Confining the equilibrium size of ³A₂″ in two electrons on four charges 2/3 (centred triangle)

Two electrons move in the continuum around fixed point charges: X(2), X(3) and X(4) form an equilateral triangle, at a distance R from X(1) at its centre. In atomic units Ĥ = h₁ + h₂ + 1/r₁₂ + C/R, with h = −∇²/2 − (2/3)/r_X(1) − (2/3)/r_X(2) − (2/3)/r_X(3) − (2/3)/r_X(4). Here C/R is the centres' exact repulsion, so C is 3·(4/9)/1 + 3·(4/9)/1.732 ≈ 2.103. The point group is D3h, with X(1) at (0, 0, 0)R, X(2) at (1.00, 0, 0)R, X(3) at (−0.50, 0.87, 0)R and X(4) at (−0.50, −0.87, 0)R. E(R) is the lowest level in ³A₂″ (transforming like z). Where is its minimum, with the shape held fixed?

Bounds are rounded outwards (lower ones down, upper ones up), C is rounded down in the bound for small R, and each chord's constant term comes from its rounded slope. Gaps and the percentage come from the printed numbers, and the gaps are rounded up.

At each size, h is replaced by certified lower bounds on its levels, and 1/r₁₂ by the smaller (Q r₁₂ Q)⁻¹ on a set Q of orbital pairs. That is Bazley's lower bound on E, and it also gives a ρ below the next level. A normalized ψ of K correlated Gaussians gives the upper bound λ, with residual r = (Ĥ − λ)ψ. For a shift c that makes Ĥ + c positive, (Ĥ − E)(Ĥ − ρ)/(Ĥ + c) ≥ 0. This weighted form of Temple's inequality puts E within the gap μ(ρ + c)/(ρ − λ) of λ, for a certified μ ≥ ⟨r|(Ĥ + c)⁻¹|r⟩, rounded up far enough to cover the rounding of λ. An uncertified scan with a small basis locates the well and guides the choice of sizes. At R = 2.85, where ρ = −0.344 and c = 1.913:

K | λ | weighted gap
8 | −0.4322 | 0.00342·1.569/0.0882 ≤ 0.0609
16 | −0.4336 | 0.000586·1.569/0.0896 ≤ 0.0103
32 | −0.43383 | 7.92×10⁻⁵·1.569/0.08983 ≤ 0.00139
64 | −0.433859 | 1.29×10⁻⁵·1.569/0.089859 ≤ 0.000226
128 | −0.4338631 | 1.67×10⁻⁶·1.569/0.0898631 ≤ 0.0000292

The well's lowest upper bound is U = −0.4338631, at R = 2.85. Other sizes, each with its own c, can do with fewer Gaussians where they lie well above that:

R | Bazley | ρ | K | λ | weighted gap | best lower bound L | seconds
1.4 | −0.2751 | −0.115 | 8 | −0.2705 | 0.00363·2.643/0.1555 ≤ 0.0617 | −0.2751 | 11
2.35 | −0.4296 | −0.315 | 64 | −0.425317 | 1.10×10⁻⁵·1.721/0.110317 ≤ 0.000172 | −0.425489 | 31
2.72 | −0.4370 | −0.337 | 128 | −0.4333777 | 2.39×10⁻⁶·1.6/0.0963777 ≤ 0.0000397 | −0.4334174 | 91
2.81 | −0.4373 | −0.341 | 128 | −0.4338104 | 2.48×10⁻⁶·1.581/0.0928104 ≤ 0.0000423 | −0.4338527 | 89
2.85 | −0.4374 | −0.344 | 128 | −0.4338631 | 1.67×10⁻⁶·1.569/0.0898631 ≤ 0.0000292 | −0.4338923 | 100
2.905 | −0.4374 | −0.345 | 128 | −0.4338091 | 2.40×10⁻⁶·1.542/0.0888091 ≤ 0.0000417 | −0.4338508 | 86
3 | −0.4367 | −0.347 | 128 | −0.4334097 | 2.07×10⁻⁶·1.522/0.0864097 ≤ 0.0000365 | −0.4334462 | 86
3.45 | −0.4308 | −0.371 | 64 | −0.427757 | 1.31×10⁻⁵·1.45/0.056757 ≤ 0.000335 | −0.428092 | 30
5.5 | −0.3876 | −0.388 | 16 | −0.3816 | no bound | −0.3876 | 11
12 | −0.3391 | −0.340 | 32 | −0.310 | no bound | −0.3391 | 12

Scaling lengths by R turns R²Ĥ into a kinetic energy plus R times a fixed potential, so R²E is concave and lies above its chords. Between sizes a and b, R²(E − U) is therefore at least its own chord less |U|(R − a)(b − R). Give each size with L > U the reach w = R√((L − U)/|U|), rounded down. By Cauchy–Schwarz, E stays above U between two sizes whose reaches add up to more than the step between them:

R | L − U | w | w + next w, against the step
1.4 | 0.1587631 | 0.846 | 1.172 > 0.95
2.35 | 0.0083741 | 0.326 | 0.4131 > 0.37
2.72 | 0.0004457 | 0.0871 | 0.1008 > 0.09
2.81 | 0.0000104 | 0.0137 | —
2.85 | −0.0000292 | no reach | —
2.905 | 0.0000123 | 0.0154 | 0.1083 > 0.095
3 | 0.0004169 | 0.0929 | 0.4899 > 0.45
3.45 | 0.0057711 | 0.397 | 2.187 > 2.05
5.5 | 0.0462631 | 1.79 | 7.39 > 6.5
12 | 0.0947631 | 5.6 | —

For small R, uniting the centres and dropping the electrons' repulsion (1s 2s, charge 8/3) gives E ≥ −40/9 + 2.1031/R, which is at least −0.24 up to R = 0.5. Its reach there is 0.334, and 1.18 > 0.9 joins it to R = 1.4. Over R ≤ 12, then, E is lowest between R = 2.81 and 2.905 (±1.7%), which proves a local minimum. The chords there, rounded down to R²E ≥ 3.4971054 − 2.4636476R and 3.5741552 − 2.4906826R, keep E above −0.433899 and −0.433914, so that minimum is in [−0.433914, −0.4338631]. Reaching R = 12 from there costs at least 0.0947631. The minimum is at least 0.010530 above separated centres with one 1s electron on a charge 2/3 and one 1s electron on another charge 2/3 (−2/9 − 2/9 = −4/9). Bazley's bounds alone first exceed U at R = 2.35 and 3.45, going outwards.